2 + 8 unequal charges on the sphere S³ with the Riesz repulsion 1/r²

10 classical particles lie on the unit sphere in ℝ⁴: 2 of kind A with charge q = 1 and 8 of kind B with charge q = 2. A pair at chord distance r has the energy qq′ times 1/r². Enclose the lowest total energy E₀.

Bounds are rounded outwards (lower ones down, upper ones up). Unless stated otherwise, gaps come from the printed bounds, and shares of the gap are rounded so that they add up.

With t = x·y = 1 − r²/2, two unit charges have f(t) = 1/(2 − 2t). The zonal polynomials of S³ are P₁ = t, P₂ = (4t² − 1)/3, P₃ = 2t³ − t, P₄ = (16t⁴ − 12t² + 1)/5, … By the addition theorem, Σ_ij z_i z_j P_k(t_ij) ≥ 0 for any weights z.

First take z = q. Then any h = Σ c_k P_k ≤ f with c₁, c₂, … ≥ 0 gives E₀ ≥ [324c₀ − 34h(1)]/2, as Σq = 18 and Σq² = 34. That is the Delsarte–Yudin problem for M = 162/17 ≈ 9.529 equal particles. If their low multipoles vanished, a particle's partners would have Σ t^j = M⟨t^j⟩ − 1, with the uniform average ⟨t^j⟩, that is −1, 1.3824, −1, 0.1912, … The best h of degree m touches f at the nodes t of their Gauss or Radau rule, with weights w, and proves 17 Σ w f. The table uses the unrounded t and w.
m | t (w) | f(t) | lower bound
1 | −0.117 (8.53) | 0.4475 | 64.89
2 | −1 (1.36), 0.051 (7.17) | 0.2500, 0.5267 | 69.96
3 | −0.772 (2.19), 0.109 (6.34) | 0.2822, 0.5614 | 70.991

A single h touches f at the same t for all pairs, whatever their charges. Instead give pairs of the kinds a and b their own h_ab = c_ab + Σ G_k[a, b] P_k ≤ f. If the matrices G_k are positive semidefinite, each multipole term T_k = ½ Σ_ij q_i q_j G_k[a_i, a_j] P_k(t_ij) is nonnegative, and E is a constant plus Σ_pairs qq′(f − h_ab) + Σ T_k. A certificate of degree 3, checked in interval arithmetic, is
h_AA = 0.6591 + 0.801 P₁ + 0.587 P₂ + 0.285 P₃
h_AB = 0.6372 + 0.694 P₁ + 0.438 P₂ + 0.158 P₃
h_BB = 0.6084 + 0.602 P₁ + 0.327 P₂ + 0.088 P₃
The G_k pass an exact positivity test, with determinants 0.00057, 0.00011, 0.00012. The constant is qq′c_ab for each pair, less ½q² Σ_k G_k[a, a] for each particle:
E₀ ≥ 1 × 0.6591 + 32 × 0.6372 + 112 × 0.6084 − 1 × 1.673 − 16 × 1.017 = 71.2453.

Semidefinite programs give the best certificates. The middle columns are the dual optimum's nearest shell with at least 0.05 partners, as t (partners), and are uncertified.
degree | A around A | A around B | B around B | lower bound | seconds
1 | −0.01 (1) | −0.069 (2) | −0.132 (7) | 64.93 | 0.06
2 | 0.227 (0.31) | 0.132 (1.72) | 0.025 (5.88) | 70.07 | 0.08
3 | −0.603 (1) | 0.247 (1.4) | 0.067 (5.36) | 71.272 | 0.1
4 | −0.603 (1) | 0.247 (1.4) | 0.067 (5.36) | 71.272 | 0.1
7 | −0.605 (1) | 0.248 (1.4) | 0.067 (5.35) | 71.275 | 0.2
14 | −0.605 (1) | 0.248 (1.4) | 0.067 (5.35) | 71.275 | 0.6

The best of 800 numerical descents has its nearest pairs in these ranges (up to four in a row).
pairs | t (partners) | energy of all such pairs
A around A | 0.4 (1) | 0.8403
A around B | 0.35 to 0.31 (1), −0.42 (0.5), −0.65 (0.5) | 17.1800
B around B | 0.25 to 0.22 (0.75), 0.08 to 0.05 (2.5), −0.03 to −0.08 (2.5), −0.66 (0.25) | 53.7241
So 71.275 ≤ E₀ ≤ 71.745. Relative to the upper bound, the gap is 1.1% with a single h of degree 3, and with matrices 9.5% at degree 1, 2.3% at 2, 0.66% at 3, 0.66% at 4, 0.66% at 7 and 0.66% at 14.

From unrounded values, the last gap comes from f − h on BB pairs (28%), T₃ (25%), f − h on AB pairs (22%), T₂ (16%) and other terms, each no larger (9% in all). In the degree-14 certificate, the top eigenvectors of G₁, G₂, …, times the charges, weight a B 1.73, 1.49, 1.12 times as much as an A, against the charge ratio 2.